A ground-state bootstrap for the frustrated Ising chain in a tilted field

Each site n ∈ ℤ has a spin ½, with Pauli matrices Xₙ, Yₙ, Zₙ, and

H = Σₙ [XₙXₙ₊₁ + XₙXₙ₊₂ − 1.5 Zₙ − 0.5 Xₙ].

Without a trial state, bound ⟨XₙZₙ₊₁⟩ and the energy per site, e, in every translation-invariant ground state.

Bounds are rounded outwards (lower ones down, upper ones up). Widths and percentages come from the printed bounds.

A ground state is stationary and no local operator A can lower its energy, so ⟨[H, A]⟩ = 0 and ⟨A†[H, A]⟩ ≥ 0. Here

[H, Xₙ] = 2i(−1.5Yₙ),
[H, Yₙ] = 2i(1.5Xₙ − 0.5Zₙ + Xₙ₋₁Zₙ + ZₙXₙ₊₁ + Xₙ₋₂Zₙ + ZₙXₙ₊₂),
[H, Zₙ] = 2i(0.5Yₙ − Xₙ₋₁Yₙ − YₙXₙ₊₁ − Xₙ₋₂Yₙ − YₙXₙ₊₂).

A semidefinite program over locally translation-invariant density matrices on four spins gives only ⟨XₙZₙ₊₁⟩ ≥ −0.708. Each line adds one equation, or the real part of one inequality, rescaled and with its strings translated to the origin. It was picked for its gain and brevity, from up to 12 violated ones tried at that step. Its value at the previous optimum and the program's new bound follow.
- A = X₁ + iY₁: ⟨X₁ + 6Z₁ − 4X₁X₂ − 4X₁X₃⟩ ≥ 6 (was 0.00), and now ⟨XₙZₙ₊₁⟩ ≥ −0.304.
- A = Y₁: ⟨3X₁ − Z₁ + 2X₁Z₂ + 2Z₁X₂ + 2X₁Z₃ + 2Z₁X₃⟩ = 0 (was −3.01), and now ⟨XₙZₙ₊₁⟩ ≥ −0.201.
- A = 2X₁ + iY₁: ⟨X₁ + 15Z₁ − 4X₁X₂ − 4X₁X₃⟩ ≥ 12 (was 10.90), and now ⟨XₙZₙ₊₁⟩ ≥ −0.165.
- A = X₁Y₂: ⟨2Z₁ + 3X₁X₂ − X₁Z₂ − 3Y₁Y₂ + 2X₁X₂Z₃ + 2X₁Z₂X₃ + 2X₁Z₂X₄⟩ = 0 (was 0.91), and now ⟨XₙZₙ₊₁⟩ ≥ −0.150.

Starting afresh from ⟨XₙZₙ₊₁⟩ ≤ 0.708:
- A = X₁ + iY₁: ⟨X₁ + 6Z₁ − 4X₁X₂ − 4X₁X₃⟩ ≥ 6 (was 0.00), and now ⟨XₙZₙ₊₁⟩ ≤ 0.366.
- A = Y₁: ⟨3X₁ − Z₁ + 2X₁Z₂ + 2Z₁X₂ + 2X₁Z₃ + 2Z₁X₃⟩ = 0 (was 2.40), and now ⟨XₙZₙ₊₁⟩ ≤ 0.282.
- A = Y₁Z₂: ⟨3X₁Z₂ + Y₁Y₂ − Z₁Z₂ − 2X₁Y₂Y₃ + 2X₁Z₂Z₃ − 2Y₁Y₂X₃ + 2Z₁Z₂X₃ − 2Y₁Y₂X₄ + 2X₁Z₃Z₄⟩ = 0 (was 0.90), and now ⟨XₙZₙ₊₁⟩ ≤ 0.264.
- A = 2X₁ + iY₁: ⟨X₁ + 15Z₁ − 4X₁X₂ − 4X₁X₃⟩ ≥ 12 (was 11.67), and now ⟨XₙZₙ₊₁⟩ ≤ 0.261.

Starting afresh from e ≤ 2.753:
- A = Y₁ + 2iZ₁ − 2Y₁X₂: ⟨57X₁ + 27Z₁ − 56X₁X₂ − 12Z₁X₂ − 52X₁X₃ − 16X₁X₄ + 16X₁X₂X₃ + 8X₁X₃X₄⟩ ≥ 20 (was −196.28), and now e ≤ 0.440.
- A = 2X₁X₂ + iX₁Y₂ + iY₁X₂: ⟨X₁ + 24Z₁ − 4X₁X₂ + 2Y₁Y₂ − 12Z₁Z₂ − 4X₁X₃⟩ ≥ 12 (was −18.66), and now e ≤ −0.206.
- A = 2X₁ + 2iY₁ + X₁Z₂: ⟨5X₁ + 15Z₁ − 20X₁X₂ − 8Y₁Y₂ + 12Z₁Z₂ − 20X₁X₃⟩ ≥ 24 (was −7.46), and now e ≤ −1.281.

The state may be averaged over complex conjugation and over the Pauli strings that commute with H, which settles many equations. With the remaining ones that fit the window (for single strings A within it), and the inequalities of all A on k adjacent spins, the bounds are as follows. Widths are those of e, relative to the estimate |e| ≈ 1.76244 from the trial state below.

spins | k | equations | ⟨XₙZₙ₊₁⟩ | e | width / |e| | time
3 | 1 | 1 | −0.148 to 0.250 | −1.904 to −1.522 | 22% | 0.08 s
4 | 2 | 6 | −0.018 to 0.132 | −1.841 to −1.600 | 14% | 0.2 s
5 | 3 | 32 | 0.034 to 0.097 | −1.8062 to −1.640 | 9.4% | 2 s
6 | 3 | 144 | 0.040 to 0.090 | −1.784 to −1.644 | 7.9% | 33 s

A matrix-product state of bond dimension 32 has ⟨XₙZₙ₊₁⟩ = 0.0711 and proves e ≤ −1.76244. On five spins:

conditions | ⟨XₙZₙ₊₁⟩
equations only | −0.516 to 0.524
equations, k = 1 | −0.043 to 0.174
equations, k = 2 | 0.010 to 0.110
equations, k = 3 | 0.034 to 0.097
e ≤ −1.76244 only | −0.059 to 0.196
equations, k = 3, e ≤ −1.76244 | 0.045 to 0.083

The interval from commutators, of width 0.063, is 4.0 times narrower than the one from the trial energy, of width 0.255. On five spins positivity alone gives e ≥ −1.8115, and commutators raise that to −1.8062, closing about 11% of its gap to −1.76244. Without a trial state, the best bounds are 0.040 ≤ ⟨XₙZₙ₊₁⟩ ≤ 0.090 and −1.784 ≤ e ≤ −1.644. They come from the first table's row for six spins. The programs' certificates are not printed.